Conditions for an energy difference from 2-RDM bounds: one Si=N bond and two lone pairs of the molecule CON=[SiH2]

The molecule CH₅NOSi (SMILES CON=[SiH2]). Bond lengths in Å: N–Si 1.62. We keep 8 electrons in 6 localized RHF/6-31G* orbitals, and freeze the other 32. Filled in the mean field: 1 = σ(N–Si), 2 = sp(N), 3 = p(O), 4 = π(N–Si). Empty: 5 = π*(N–Si), 6 = σ*(N–Si).

H = Σ h_pq E_pq + ½ Σ (pq|rs)(E_pq E_rs − δ_qr E_ps), where E_pq = a_p†a_q + b_p†b_q, and a and b annihilate up and down electrons. Our bounds are for this finite model, defined by these rounded integrals, with h_pq = h_qp, (pq|rs) = (qp|rs) = (rs|pq) and all others zero. Repulsion integrals under 3 were replaced by their mean field. All energies are in millihartree.
h11 = −4165, h22 = −3793, h33 = −3020, h44 = −3298, h55 = −2598, h66 = −2559, h12 = −233, h16 = −590, h26 = −13, h34 = −179, h35 = 24, h45 = −774
(11|11) = 743, (11|22) = 513, (11|33) = 292, (11|44) = 519, (11|55) = 423, (11|66) = 524, (22|22) = 725, (22|33) = 307, (22|44) = 481, (22|55) = 393, (22|66) = 405, (33|33) = 756, (33|44) = 282, (33|55) = 249, (33|66) = 241, (44|44) = 468, (44|55) = 394, (44|66) = 408, (55|55) = 379, (55|66) = 372, (66|66) = 434
(12|12) = 33, (14|14) = 71, (15|15) = 22, (16|16) = 109, (24|24) = 42, (25|25) = 30, (26|26) = 20, (34|34) = 4, (35|35) = 17, (45|45) = 119, (46|46) = 26, (56|56) = 26
(11|16) = 130, (11|26) = 24, (11|34) = 11, (11|35) = 16, (11|45) = 119, (22|12) = 49, (22|16) = 119, (22|26) = −11, (22|34) = 20, (22|35) = 9, (22|45) = 172, (33|12) = −9, (33|16) = 36, (33|26) = −11, (33|34) = 15, (33|35) = −83, (33|45) = 68, (44|12) = 19, (44|16) = 78, (44|26) = 9, (44|34) = 13, (44|35) = 15, (44|45) = 110, (55|12) = 10, (55|16) = 42, (55|26) = 11, (55|34) = 4, (55|35) = 18, (55|45) = 49, (66|16) = 63, (66|26) = 19, (66|34) = 3, (66|35) = 17, (66|45) = 53
(12|16) = 14, (12|26) = 7, (12|45) = 19, (14|15) = 22, (14|24) = 27, (14|25) = 27, (14|36) = 3, (14|56) = 36, (15|24) = 17, (15|25) = 12, (15|46) = 19, (15|56) = 7, (16|26) = −6, (16|34) = 10, (16|45) = 85, (23|24) = 3, (23|25) = 3, (24|25) = 34, (24|46) = 6, (24|56) = 10, (25|56) = 13, (26|34) = −3, (26|45) = −8, (34|45) = 17, (35|45) = −5, (36|56) = 3, (46|56) = −4

Let Δ be the energy of the lowest triplet with 8 electrons less that of the lowest singlet with 8, which is a spin gap within these orbitals. The difference of two lower bounds only estimates Δ. A rigorous window takes each lower bound against the other state's upper bound, so its width is the sum of the two gaps. Which conditions narrow it? The variational 2-RDM (two-electron reduced density matrix) lower bound, or bootstrap, is a semidefinite program. Its unknowns are the one- and two-body moments (expectation values), and it minimizes ⟨H⟩ under conditions that the true state meets. The moments that it finds, the minimizer, need not be those of any state. They can be taken real, and averaged over spin rotations and the changes of orbitals' signs that leave H unchanged. For an open shell, averaging over rotations makes the program smaller but the bound weaker. We start with the sum rules ⟨N⟩ = 8, ⟨E_pq N⟩ = 8⟨E_pq⟩ and ⟨S²⟩ = 0 for the singlet, or ⟨N⟩ = 8, ⟨E_pq N⟩ = 8⟨E_pq⟩ and ⟨S²⟩ = 2 for the triplet, and with ⟨O†O⟩ ≥ 0 for every O that removes two electrons (the P condition), adds two (Q) or moves one (G). At each step we try further conditions, going on to larger ones, up to a limit, if none gains much. We shortlist them by their results, and from that list keep for both states the cheapest that narrows the window at least nine tenths as much as the best. Where a cost differs between the states we give the larger.

For orbital 1, say, n1 = E11, m1 = 2 − n1, q1 = n1 − 1, S1 is its spin, and z1, s1 and d1 project on zero, single and double occupation. Numbers are computed in floating point unless they are called proved. Proved bounds are rounded outwards. Unproved energies and gains can be off by 1 in their last digit, as we round them so that they add up. Working uses the printed numbers, an expectation value given without working uses the unrounded moments, and a 0 may be a small number rounded.

The upper bounds come from trial states. Their main configurations are given as the number of electrons in each orbital, with their weights rounded down.
With 8 electrons, the lowest singlet eigenvector is at −16631.766, with 222200 94.1%, 222020 3.9%, 122111 0.91%, 022202 0.25%, 221120 0.22%, 222110 0.17%.
With 8 electrons, the lowest triplet eigenvector is at −16501.531, with 222110 90.8%, 221210 8.1%, 122201 0.27%, 022112 0.26%, 122111 0.15%, 221120 0.06%.
They put Δ at 130.235.

Step 1. P, Q and G leave gaps of 1.290 and 3.073. So the difference of the two lower bounds has an error of −1.783, and the window on Δ has width 4.363.

We look at the singlet. We show a few of the moments, rounded, in units of 10⁻⁴. We mostly pick ones that differ a lot from the trial state's, or that a test below depends on.
moment | meaning | trial state | minimizer
d6 | σ*(N–Si) doubly occupied | 38 | 46
m4 | holes in π(N–Si) | 953 | 999
n5 | electrons in π*(N–Si) | 983 | 1033
m4n5 | holes in π(N–Si) times electrons in π*(N–Si) | 1771 | 1886
S4·S6 | spin correlation of π(N–Si) and σ*(N–Si) | 24 | 29
E61² | a pair from σ(N–Si) to σ*(N–Si) | −1049 | −1154
E51E64 | electrons from σ(N–Si) to π*(N–Si) and from π(N–Si) to σ*(N–Si) | 141 | 39
Against the trial state, the minimizer changes the terms of H that move no electrons by +2.88. Among the others, it saves most on moving two electrons from σ(N–Si) and π(N–Si) to π*(N–Si) and σ*(N–Si) (−1.32), then a pair from σ(N–Si) to σ*(N–Si) (−1.14), then a pair from π(N–Si) to π*(N–Si) (−1.08).

To find the numbered tests, we scan thousands of simple inequalities at the minimizer, and pick a few that it breaks, favouring short ones with a large estimated gain.

(1) The spin of π(N–Si) can couple to σ*(N–Si) only while that holds one electron, and S4·S6 is −¾ in a singlet and ¼ in a triplet. So S4·S6 ≤ ¼ s6.
⟨¼ s6 − S4·S6⟩ = ¼(100) − 29 = −4, which is impossible. The trial state gives 1.6. Mixing in 4/5.6 ≈ 71% of the trial state would repair it, so alone it can close at most that much of the gap.

We look at the triplet.
moment | meaning | trial state | minimizer
d6 | σ*(N–Si) doubly occupied | 34 | 80
q5 | excess electrons in π*(N–Si) | −11 | −60
m1n6 | holes in σ(N–Si) times electrons in σ*(N–Si) | 174 | 278
S5·S6 | spin correlation of π*(N–Si) and σ*(N–Si) | −3 | 15
E61² | a pair from σ(N–Si) to σ*(N–Si) | −1073 | −1355
Against the trial state, the minimizer changes the terms of H that move no electrons by +3.94. Among the others, it saves most on moving a pair from σ(N–Si) to σ*(N–Si) (−3.07), then two electrons from σ(N–Si) and π(N–Si) to π*(N–Si) and σ*(N–Si) (−1.59).

(2) The spin of π*(N–Si) can couple to σ*(N–Si) only while that holds one electron. So S5·S6 ≤ ¼ s6.
⟨¼ s6 − S5·S6⟩ = ¼(15) − 15 = −11.25, which is impossible. The trial state gives 17.4.

Erdahl's T2 condition is ⟨O†O + OO†⟩ ≥ 0 for any sum O of products of a creator followed by two annihilators. The three-body terms cancel.
(3) This tests the amplitude for moving two electrons from σ(N–Si) and π*(N–Si) to π(N–Si) and σ*(N–Si) with the T2 operators u = E56a1, v = E51a6 and w = E41a1, writing (u,v) for ⟨u†v + vu†⟩.
(u,u) = ⟨½ m1 + ½ n6 + ½ m1q5 − ½ m1n6 − ½ q5n6 − 2 S5·S6⟩ = ½(146) + ½(176) + ½(−42) − ½(278) − ½(−34) − 2(15) = −12, which is already impossible
(v,v) = ⟨½ m1 + ½ n6 + ½ m1q5 − ½ m1n6 − ½ q5n6 − 2 S1·S5⟩ = ½(146) + ½(176) + ½(−42) − ½(278) − ½(−34) − 2(10) = −2, which is already impossible
(w,w) = ⟨½ − ½ m1 − ½ q4 + z1 + ½ m1q4⟩ = 5000 − ½(146) − ½(909) + 51 + ½(48) = 4547.5
(u,v) = ⟨−¼ m1 − ¼ n6 − ¼ m1q5 + ¼ m1n6 + ¼ q5n6 + S1·S5 − S1·S6 + S5·S6⟩ = −¼(146) − ¼(176) − ¼(−42) + ¼(278) + ¼(−34) + 10 − (−8) + 15 = 24
(u,w) = ⟨½ E41E65⟩ = ½(−646) = −323
(v,w) = ⟨−½ E41E65 − ½ E61E45⟩ = −½(−646) − ½(19) = 313.5
For O = 8u − 6v + w, (O,O) = 64(−12) + 36(−2) + 4547.5 − 96(24) + 16(−323) − 12(313.5) = −7526.5, which is impossible. The trial state gives 2491.

T1 is like T2, but for products of three annihilators. T2′ extends T2 by letting each of its two squares add its own single annihilators, on any of the same orbitals, to O. Braces limit O to some orbitals. Three sets in braces give the orbitals for each of O's three factors. We can ask that a few orbitals have a positive reduced density matrix, with only the electron numbers and spins that the other orbitals can complete. Its higher moments are new unknowns, shared with any other condition on those orbitals.
A condition's cost is its number of Lagrange multipliers: one for an equation or inequality, and r(r + 1)/2 for each spin block with r rows, which makes 2034 for P, Q and G. Its gain is the rise in the bound when we add it and solve again.
To search for good orbitals for a type of condition, we estimate the gains of many choices for one state, solve with up to three of the most promising, and list the best for that state. Other candidates may just take the orbitals of a numbered test. In all we solve with 16 conditions, and list 9.
condition | cost | singlet's gain | triplet's gain | error | width
(1) alone | 1 | 0.040 | 0.082 | −1.741 | 4.241
density matrix of {5,6} | 15 | 0.000 | 0.154 | −1.629 | 4.209
T2 on {4,5}†{1}{1,6} | 24 | 0.039 | 0.490 | −1.332 | 3.834
(1) for every choice of orbitals | 30 | 0.040 | 0.113 | −1.710 | 4.210
(2) for every choice of orbitals | 30 | 0.040 | 0.113 | −1.710 | 4.210
T2′ on {4,6} | 81 | 0.019 | 0.055 | −1.747 | 4.289
T2 on {3,4,5}†{1,6}{1,6} | 84 | 0.056 | 0.821 | −1.018 | 3.486
T1 on {1,6}{1,6}{3,4,5} | 84 | 0.054 | 0.725 | −1.112 | 3.584
density matrix of {1,4,5,6} | 507 | 0.781 | 1.835 | −0.729 | 1.747
We keep the density matrix of {1,4,5,6}, and the gaps become 0.509 and 1.238.

Step 2. The triplet has the larger gap.
moment | meaning | trial state | minimizer
m2 | holes in sp(N) | 15 | 67
m1n6 | holes in σ(N–Si) times electrons in σ*(N–Si) | 174 | 195
m2q4 | holes in sp(N) times excess electrons in π(N–Si) | 2 | 48
E21 | an electron from σ(N–Si) to sp(N) | 22 | 51
E52E65 | electrons from sp(N) to π*(N–Si) and from π*(N–Si) to σ*(N–Si) | −243 | −371

The negative eigenvalues of the whole T1 matrix, over spin orbitals, add up to −78 in those units, with most weight on products of the orbitals 156 (27%), 166 (14%), 455 (12%) and 146 (11%). Those of T2 add up to −314, led by 6†56 (10%), 5†16 (9%), 4†16 (5%) and 1†16 (4%).

(4) This tests the amplitude for moving an electron from sp(N) to σ*(N–Si) with the T2 operators u = E56a1, v = E41a1 and w = E52a1.
(u,u) = ⟨½ m1 + ½ n6 + ½ m1q5 − ½ m1n6 − ½ q5n6 − 2 S5·S6⟩ = 33
(v,v) = ⟨½ − ½ m1 − ½ q4 + z1 + ½ m1q4⟩ = 4542
(w,w) = ⟨1 − ½ m1 − ½ m2 − q5 + ½ m1m2 + ½ m1q5 + ½ m2q5 − 2 S2·S5⟩ = 9909
(u,v) = ⟨½ E41E65⟩ = −257
(u,w) = ⟨E62 − ½ E62m1 + E52E65⟩ = −508
(v,w) = ⟨½ E52E14⟩ = 4
For O = 20u + v + w, (O,O) = 400(33) + 4542 + 9909 + 40(−257) + 40(−508) + 2(4) = −2941, which is impossible. The trial state gives 6618. So alone it can close at most 2941/9559 ≈ 31% of the gap.

Doublet or quartet limits O to that spin.
We solve with 19 conditions, and list 9.
condition | cost | singlet's gain | triplet's gain | error | width
(4) alone | 1 | 0.000 | 0.017 | −0.712 | 1.730
(4) with any coefficients | 6 | 0.000 | 0.019 | −0.710 | 1.728
T2′ on {1,2} | 81 | 0.003 | 0.000 | −0.732 | 1.744
quartet T2 on {1,2}†{1,4,5,6}{2,4,5,6} | 210 | 0.029 | 0.000 | −0.758 | 1.718
T1 on {1,4}{2,5,6}{2,4,5,6} | 423 | 0.000 | 0.218 | −0.511 | 1.529
T2 on {1,2,6}†{3,4,5}{3,4,5} | 423 | 0.000 | 0.073 | −0.656 | 1.674
density matrix of {1,2,5,6} | 507 | 0.306 | 0.708 | −0.327 | 0.733
T2′ on {1,2,6} | 606 | 0.015 | 0.047 | −0.697 | 1.685
T1 on {1,2,4,5,6} | 875 | 0.019 | 0.534 | −0.214 | 1.194
We keep the density matrix of {1,2,5,6}, and the gaps become 0.203 and 0.530.

Step 3. The triplet has the larger gap.
moment | meaning | trial state | minimizer
m2 | holes in sp(N) | 15 | 26
s4 | π(N–Si) singly occupied | 9152 | 9136
m2n6 | holes in sp(N) times electrons in σ*(N–Si) | 21 | 35
E61² | a pair from σ(N–Si) to σ*(N–Si) | −1073 | −1097
E41E52 | electrons from σ(N–Si) to π(N–Si) and from sp(N) to π*(N–Si) | −90 | −213

We solve with 19 conditions, and list 9.
condition | cost | singlet's gain | triplet's gain | error | width
density matrices of {1,2,3}, {1,2,4} and {1,3,4} | 273 | 0.000 | 0.001 | −0.326 | 0.732
density matrices of {1,2,3}, {1,2,4}, {1,3,4} and {1,3,5} | 364 | 0.000 | 0.001 | −0.326 | 0.732
T2 on {3,4,5}†{1,2,6}{1,2,6} | 423 | 0.000 | 0.049 | −0.278 | 0.684
T2′ on {1,2,3} | 606 | 0.000 | 0.000 | −0.327 | 0.733
quartet T2 on {1,3,4,5}†{1,4,5,6}{3,4,5,6} | 820 | 0.016 | 0.000 | −0.343 | 0.717
T1 on {1,3,4}{2,5,6}{2,4,5,6} | 1023 | 0.000 | 0.048 | −0.279 | 0.685
T2′ on {1,2,3,4,5}†{1,4}{3,4,5} | 2470 | 0.000 | 0.016 | −0.311 | 0.717
all of T1 | 2695 | 0.015 | 0.112 | −0.230 | 0.606
T2 on {1,2,4,5,6}†{4,5,6}{1,3,4,5,6} | 6600 | 0.016 | 0.087 | −0.256 | 0.630
We keep all of T1, and the gaps become 0.188 and 0.418.

In one more step we find no promising test that differs much from the earlier ones. We solve with 6 conditions, but the one that we would keep narrows the window by only 10%. We stop without it.

For comparison, P, Q and G would leave 0.567 and 1.472 with all of T1 at a cost of 2695, or 0.018 and 0.248 with all of T2′ at a cost of 30201.

For the member of the multiplet with Sz = S, which S₊ annihilates, instead of the average over rotations, P, Q and G alone would cost 5772 and leave an energy gap of 0.079 for the triplet.

For the conditions that we kept, the Lagrange multipliers write H as a constant plus terms with nonnegative expectation values (a sum-of-squares certificate, too long to print). Rounding them and the trial states, checking in exact arithmetic and rounding the result outwards proves −16631.954 ≤ E(singlet) ≤ −16631.766 and −16501.950 ≤ E(triplet) ≤ −16501.531.
So 129.816 ≤ Δ ≤ 130.423.